A biaxial molecular magnet of spin 9/2 in a field along its medium axis: bounds from sums of squares

A giant spin has the anisotropy D S_z² + E′(S_x² − S_y²), with D = −1 and E′ = −0.1, so that z is its easy axis and y its hard one. The Zeeman field is (10, 0, 0). On the 10 states of S = 9/2, with [S_x, S_y] = iS_z,
H = −0.1 S_x² + 0.1 S_y² − S_z² − 10 S_x.
Bound the lowest eigenvalue E.

Bounds are rounded outwards (lower ones down, upper ones up). Gaps and percentages come from the printed numbers, unless stated otherwise.

A coherent state along the unit vector n has ⟨S_x²⟩ = 18 n_x² + 2.25, so ⟨H⟩ = −1.8 n_x² + 1.8 n_y² − 18 n_z² − 45 n_x − 2.25. At n = (1, 0, 0), E ≤ −49.050. At the unrounded minimum the curvatures of ⟨H⟩/S are 2.800 and 11.60, so harmonic fluctuations would lower its −49.0500 by (√11.60 − √2.800)²/4, to −49.8004 (uncertified). With m the projection on the unrounded best n, the states m = 7/2 and 5/2 lie 7.20 and 15.1 above m = 9/2, and |⟨9/2|H|5/2⟩| ≈ 3.30. Mixing m ≥ 5/2 gives E ≤ −49.7396 and m ≥ 1/2 gives E ≤ −49.7902.

Berezin–Lieb. H is an integral over coherent-state projectors, which resolve the identity, of a function found by S_x → 5.5 n_x and S_x² → 5.5·6 n_x² − 2.75. So E is at least that function's minimum on the sphere. The function is −3.3 n_x² + 3.3 n_y² − 33 n_z² − 55 n_x + 2.75. Adding 33 (n² − 1) and completing squares, E ≥ 2.75 − 33 − 27.5²/29.7 ≥ −55.713.

Real squares. Adding 1.1 times the Casimir S_x² + S_y² + S_z² = 24.75 gives H + 27.225 = S_x² + 1.2 S_y² + 0.1 S_z² − 10 S_x. Completing each square, E ≥ −27.225 − 5² ≥ −52.225. Equality would need the sharp values S_x = 5, S_y = 0 and S_z = 0, against ΔS_y ΔS_z ≥ |⟨S_x⟩|/2 = 2.5.

Complex squares are positive too, and bring in the commutators:
A = 1.103 S_x − 4.743, A†A = 1.216609 S_x² − 10.463058 S_x + 22.496049,
B = 0.203 S_z − 0.514 iS_y, B†B = 0.264196 S_y² + 0.041209 S_z² − 0.104342 S_x.
With 1.203 times the Casimir,
H + 29.77425 = 1.103 S_x² + 1.303 S_y² + 0.203 S_z² − 10 S_x = A†A/1.103 + B†B/0.203 + r S_y² − 4.743²/1.103,
where r = 1.303 − 0.514²/0.203 ≈ 0.0015 > 0. So E ≥ −29.77425 − 4.743²/1.103 ≥ −50.170.

Diagonalization gives E ≤ −49.791660, which is about 0.742 below the best coherent state's −49.0500. Gaps are shares of that 0.742. The ground state's unrounded moments give ⟨A†A/1.103⟩ ≈ 0.24, ⟨B†B/0.203⟩ ≈ 0.13 and ⟨r S_y²⟩ ≈ 0.0019. The harmonic estimate is too low by 1.2%. The best sums of squares of polynomials of degree d in the spin give these bounds, beside the (uncertified) moments of their dual solutions. Each row has its own certificate, which isn't printed, so d = 1 can beat the rounded squares above.
d | operators | E ≥ | gap | ⟨S_x²⟩ | ⟨S_y²⟩ | ⟨S_z²⟩ | ⟨S_x⟩ | time
1 | 4 | −50.168260 | 51% | 18.46 | 0.85 | 5.44 | 4.30 | 20 ms
2 | 9 | −49.791688 | 0.0038% | 19.54 | 1.22 | 3.99 | 4.40 | 70 ms
exact | – | −49.791661 | – | 19.54 | 1.22 | 3.99 | 4.40 | –

For other spins, with the linear terms multiplied by S/4.5, the energy, that scale and each method's gap are below. The row S = 9/2 uses the figures above, and the others unrounded ones.
S | E ≤ | scale | Berezin–Lieb | real squares | d = 1 | d = 2
2 | −10.426 | 0.238 | 1377% | 445% | 122% | ≤0.01%
9/2 | −49.791 | 0.742 | 798% | 328% | 51% | 0.0038%
9 | −193.880 | 1.73 | 672% | 281% | 26% | ≤0.01%
18 | −764.287 | 3.79 | 614% | 255% | 13% | ≤0.01%